Moment bounds for two spin-1 ions joined by two ligands at 90°

The cluster has eight orbitals and 12 electrons, with model parameters in eV:
- ions A and B: orbitals d₁ and d₂ at ε = −9; U = 8, J = 1
- ligands L and M: orbitals x and y at ε = −6; U = 4, J = 1.2
Each atom has Σ εᵢnᵢ + U Σ nᵢ↑nᵢ↓, plus Kanamori's (U − 5J/2)nᵢnⱼ − 2J Sᵢ·Sⱼ + J(c†ᵢ↑c†ᵢ↓cⱼ↓cⱼ↑ + h.c.) for each pair of its orbitals. The hopping −t Σσ (c†ᵢσ cⱼσ + h.c.) has t = 0.71 for A(d₁)–L(x), A(d₁)–L(y), B(d₁)–L(y), A(d₁)–M(x), A(d₁)–M(y) and B(d₁)–M(y); t = −0.71 for B(d₁)–L(x) and B(d₁)–M(x).

E(S) is this finite model's lowest energy with total spin S, measured from −50 eV, the rounded minimum without hopping. Do high-degree operators on single atoms or bilinears between atoms give the better lower bound?

Bounds are rounded outwards (lower ones down, upper ones up). Gaps and percentages come from the printed numbers, and those marked ≤ are rounded up.

Writing n(s) for n electrons with spin s, the interacting atoms have these lowest energies at and near their fillings:
- A and B: 1(1/2) at −9; 2(0) at −11; 2(1) at −13; 3(1/2) at −8
- L and M: 2(0) at −9.2; 2(1) at −11.6; 3(1/2) at −12; 4(0) at −12

Without hopping, a lowest state has 2(1) on A, 4(0) on L, 4(0) on M and 2(1) on B, at −13 − 12 − 12 − 13. With it, numerical eigenvectors give E(0) ≤ −0.74653, E(1) ≤ −0.74750 and E(2) ≤ −0.74944. For certified lower bounds we minimize ⟨H⟩ over symmetric moments that make ⟨X†Y⟩ positive semidefinite for X and Y in one list for the whole cluster, in a state annihilated by Σnᵢ − 12, by the total Sᶻ − S and S⁺, and by operators that lead to an impossible sector. The list always has 1, c, c† and the bilinears within each atom.

One route adds the bilinears between atoms, which gives the D, Q and G conditions. The other makes each interacting atom's density matrix positive, and adds the spin-½ parts of its cubic operators c†cc and quintic ones c†c†ccc, with adjoints, in which just one orbital, a hopping one, appears an odd number of times. For example, with A's orbitals numbered in order, the commutator of c₁↑ with that atom's energy is −9c₁↑ + 8n₁↓c₁↑ + 5n₂↑c₁↑ + 6n₂↓c₁↑ − S⁻₂c₁↓ + c†₁↓c₂↓c₂↑. Spin dressing adds Sᶻc↑ + S⁻c↓, with an ion's spin and another atom's hopping electron.

constraints | moments for each S | seconds | E(0) ≥ | E(1) ≥ | E(2) ≥ | gap/|E(1)|
atomic density matrices | 111, 225, 225 | 0.3 | −0.8066 | −0.8066 | −0.75028 | 7.9%
those + cubic | 283, 569, 569 | 1.9 | −0.7858 | −0.7735 | −0.74946 | 3.5%
those + cubic + quintic | 679, 1361, 1361 | 13 | −0.7810 | −0.7724 | −0.74946 | 3.3%
DQG | 289, 696, 696 | 2.4 | −0.74752 | −0.74752 | −0.74945 | ≤0.01%
DQG + atomic density matrices | 299, 713, 713 | 6.5 | −0.74752 | −0.74752 | −0.74945 | ≤0.01%
both routes | 811, 1737, 1737 | 38 | −0.74752 | −0.74752 | −0.74945 | ≤0.01%
both + spin dressing | 998, 2137, 2137 | 77 | −0.74662 | −0.74752 | −0.74945 | ≤0.01%

For the triplet, which hopping takes down to −0.748 eV, DQG ends within 0.02 meV, while the atomic route leaves 24.9 meV. The trial states put the triplet 1.94 meV above the quintet, and the table proves at least 1.92 meV. These are some uncertified optimal moments for S = 1, each rounded on its own, where a hop is Σσ (c†c + h.c.).

mean of | first row | with cubic | DQG | last row | trial state, symmetrized
electrons in A(d₁) | 1.000 | 1.038 | 1.064 | 1.064 | 1.064
electrons in A(d₂) | 1.081 | 1.033 | 1.000 | 1.000 | 1.000
electrons in L(x) | 1.960 | 1.964 | 1.968 | 1.968 | 1.968
electrons in L(y) | 1.960 | 1.964 | 1.968 | 1.968 | 1.968
electrons in B(d₁) | 1.000 | 1.038 | 1.064 | 1.064 | 1.064
electrons in B(d₂) | 1.081 | 1.033 | 1.000 | 1.000 | 1.000
spin squared on A | 1.899 | 1.911 | 1.919 | 1.919 | 1.919
spin squared on B | 1.899 | 1.911 | 1.919 | 1.919 | 1.919
hop A(d₁)–L(x) | 0.284 | 0.262 | 0.245 | 0.245 | 0.245
hop A(d₁)–L(y) | 0.284 | 0.262 | 0.245 | 0.245 | 0.245
hop L(x)–B(d₁) | −0.284 | −0.262 | −0.245 | −0.245 | −0.245
hop L(y)–B(d₁) | 0.284 | 0.262 | 0.245 | 0.245 | 0.245
spin product of A and B | −0.914 | −0.918 | −0.937 | −0.937 | −0.937

Scaling every hopping changes the comparison as follows, leaving out S = 2 (within 1 meV throughout).

S | factor | E(S) ≤ | with cubic | gap | DQG | gap
0 | 0.25 | −0.050136 | −0.05033 | 0.39% | −0.050144 | ≤0.02%
0 | 0.5 | −0.19741 | −0.2003 | 1.5% | −0.19750 | 0.046%
0 | 2 | −2.5412 | −2.926 | 15% | −2.5483 | 0.28%
0 | 4 | −10.9178 | −11.039 | 1.1% | −10.9322 | 0.13%
1 | 0.25 | −0.050142 | −0.05027 | 0.26% | −0.050144 | ≤0.01%
1 | 0.5 | −0.19749 | −0.1995 | 1.0% | −0.19750 | ≤0.01%
1 | 2 | −2.54815 | −2.817 | 11% | −2.54818 | ≤0.01%
1 | 4 | −9.1677 | −9.511 | 3.7% | −9.1742 | 0.071%